A sum of squares for a Heisenberg magnet on a square with a triangular roof

Site i has spin sᵢ and spin vector Sᵢ (ħ = 1). Enclose the lowest eigenvalue E₀ of
  (a) H = S₁·S₂ + S₁·S₄ + S₁·S₅ + S₂·S₃ + S₂·S₅ + S₃·S₄, with all spins 1/2
  (b) H = 3S₁·S₂ + S₁·S₄ + S₁·S₅ + S₂·S₃ + S₂·S₅ + 2S₃·S₄, with all spins 1/2

Bounds are rounded outwards (lower ones down, upper ones up). Percentages come from the rounded numbers as printed.

(a) The aim is to write the energy as a constant plus squares A†A, whose means cannot be negative. Write [i j] for 4Sᵢ·Sⱼ. For spins ½, [i j]² = 3 − 2[i j] and [i j][j k] + [j k][i j] = 2[i k]. H is unchanged by the site permutation (1 2)(3 4). Average the ground state over the group that this generates, and write ≃ between operators that then have equal means. Let K = 4H ≃ [1 2] + 2[1 4] + 2[1 5] + [3 4], and take
  A₁ = 17 + 2[1 2] + 4[1 4] + 3[1 5] + [2 5] + 3[3 4]
    A₁² = 406 + 66[1 2] + 104[1 4] + 88[1 5] + 44[2 5] + 84[3 4] + 16[2 4] + 12[1 2][3 4] + 24[4 5] + 8[1 4][2 5] + 24[1 3] + 18[1 5][3 4] + 6[2 5][3 4] ≃ 406 + 66[1 2] + 104[1 4] + 132[1 5] + 84[3 4] + 40[1 3] + 12[1 2][3 4] + 24[3 5] + 8[1 5][2 3] + 24[1 5][3 4]
  A₂ = [1 2] + [1 5] + [2 5] − 2[3 4] + [3 5] + 2[4 5]
    A₂² = 36 − 4[1 2][3 4] + 2[1 2][3 5] + 4[1 2][4 5] − 4[1 5][3 4] + 2[1 3] + 4[1 4] − 4[2 5][3 4] + 2[2 3] + 4[2 4] − 4[3 4] − 12[4 5] − 10[3 5] ≃ 36 − 4[1 2][3 4] + 6[1 2][3 5] − 8[1 5][3 4] + 6[1 3] + 6[1 4] − 4[3 4] − 22[3 5]
  A₃ = 4 − [1 2] + 6[1 3] − 2[1 5] + 2[2 3] + 4[3 4] + 3[3 5]
    A₃² = 226 + 14[1 2] − 40[1 3] + 12[1 5] − 4[2 3] − 18[3 5] + 16[2 5] − 8[1 2][3 4] − 6[1 2][3 5] + 48[1 4] − 8[1 5][2 3] − 16[1 5][3 4] + 16[2 4] + 24[4 5] ≃ 226 + 14[1 2] − 24[1 3] + 28[1 5] + 44[1 4] + 6[3 5] − 8[1 2][3 4] − 6[1 2][3 5] − 8[1 5][2 3] − 16[1 5][3 4]
Let W = A₁² + A₂² + A₃², and compare it with the energy term by term:
operator | coefficient in W | in 80K
[1 2] | 66 + 14 = 80 | 80
[1 4] | 104 + 6 + 44 = 154 | 160
[1 5] | 132 + 28 = 160 | 160
[3 4] | 84 − 4 = 80 | 80
[1 3] | 40 + 6 − 24 = 22 | 0
[1 2][3 4] | 12 − 4 − 8 = 0 | 0
[3 5] | 24 − 22 + 6 = 8 | 0
[1 5][2 3] | 8 − 8 = 0 | 0
[1 5][3 4] | 24 − 8 − 16 = 0 | 0
[1 2][3 5] | 6 − 6 = 0 | 0
1 | 406 + 36 + 226 = 668 | 0
So 80K ≃ W − 668 + 6[1 4] − 22[1 3] − 8[3 5]. As ⟨W⟩ ≥ 0 and each bracket is −3 or 1, 4E₀ ≥ (−668 − 18 − 22 − 8)/80 = −8.95.

For an upper bound, take 2a − 2b − c, where a = (1,2)(3,4), b = (1,4)(2,3), c = (1,4)(2,5) are products of singlets (↑↓ − ↓↑)/√2, with the free spin up. Between two of them, Sᵢ·Sⱼ is −3/4 or 3/4 times the overlap if their bonds link i to j in an odd or even number of steps, and otherwise 0. So
  ⟨a|H|a⟩ = (3/4)(−1 − 1) = −3/2
  ⟨a|b⟩ = −1/2, ⟨a|H|b⟩ = (−3/8)(−1 − 1 − 1 − 1) = 3/2
  ⟨a|c⟩ = −1/4, ⟨a|H|c⟩ = (−3/16)(−1 − 1 + 1 − 1 − 1 − 1) = 3/4
  ⟨b|H|b⟩ = (3/4)(−1 − 1) = −3/2
  ⟨b|c⟩ = 1/2, ⟨b|H|c⟩ = (3/8)(−1 − 1 − 1) = −9/8
  ⟨c|H|c⟩ = (3/4)(−1 − 1) = −3/2
and ⟨H⟩ = [4·(−3/2) − 8·(3/2) − 4·(3/4) + 4·(−3/2) + 4·(−9/8) − 3/2]/[4 − 8·(−1/2) − 4·(−1/4) + 4 + 4·(1/2) + 1] = −33/16 = −2.0625.

Hence −2.2375 ≤ E₀ ≤ −2.0625, a gap of 8.5% of the trial energy's depth below the spectrum's mean (at 0). Numerically (uncertified) E₀ ≈ −2.0887, so the lower bound has 85% of the slack.

(b) Average as before. Let K = 4H ≃ 3[1 2] + 2[1 4] + 2[1 5] + 2[3 4], and take
  A₁ = 3[1 3] − [1 5] + 2[2 3]
    A₁² = 42 − 18[1 3] − 6[3 5] + 12[1 2] − 2[1 5] − 4[1 5][2 3] − 8[2 3] ≃ 42 − 18[1 3] − 6[3 5] + 12[1 2] − 2[1 5] − 4[1 5][2 3] − 8[1 4]
  A₂ = 14 + 5[1 2] + 2[1 4] + [1 5] + [2 5]
    A₂² = 289 + 92[1 2] + 48[1 4] + 36[1 5] + 36[2 5] + 20[2 4] + 4[4 5] + 4[1 4][2 5] ≃ 289 + 92[1 2] + 48[1 4] + 72[1 5] + 20[1 3] + 4[3 5] + 4[1 5][2 3]
  A₃ = 9 + [2 3] + 3[3 4]
    A₃² = 111 + 16[2 3] + 36[3 4] + 6[2 4] ≃ 111 + 16[1 4] + 36[3 4] + 6[1 3]
Let W = A₁² + A₂² + 2A₃²:
operator | in W | in 36K
[1 2] | 12 + 92 = 104 | 108
[1 4] | −8 + 48 + 2·16 = 72 | 72
[1 5] | −2 + 72 = 70 | 72
[3 4] | 2·36 = 72 | 72
[1 3] | −18 + 20 + 2·6 = 14 | 0
[3 5] | −6 + 4 = −2 | 0
[1 5][2 3] | −4 + 4 = 0 | 0
1 | 42 + 289 + 2·111 = 553 | 0
So 36K ≃ W − 553 + 4[1 2] + 2[1 5] − 14[1 3] + 2[3 5]. Thus 4E₀ ≥ (−553 − 12 − 6 − 14 − 6)/36 = −197/12 ≥ −16.4167.

For an upper bound, take 4a − b, where a = (1,2)(3,4), b = (1,4)(2,3). So
  ⟨a|H|a⟩ = (3/4)(−3 − 2) = −15/4
  ⟨a|b⟩ = −1/2, ⟨a|H|b⟩ = (−3/8)(−3 − 1 − 1 − 2) = 21/8
  ⟨b|H|b⟩ = (3/4)(−1 − 1) = −3/2
and ⟨H⟩ = [16·(−15/4) − 8·(21/8) − 3/2]/[16 − 8·(−1/2) + 1] = −55/14 ≤ −3.9285.

Hence −4.1042 ≤ E₀ ≤ −3.9285, a gap of 4.5% of the trial energy's depth below the spectrum's mean (at 0). Numerically E₀ ≈ −3.9345, so the lower bound has 97% of the slack.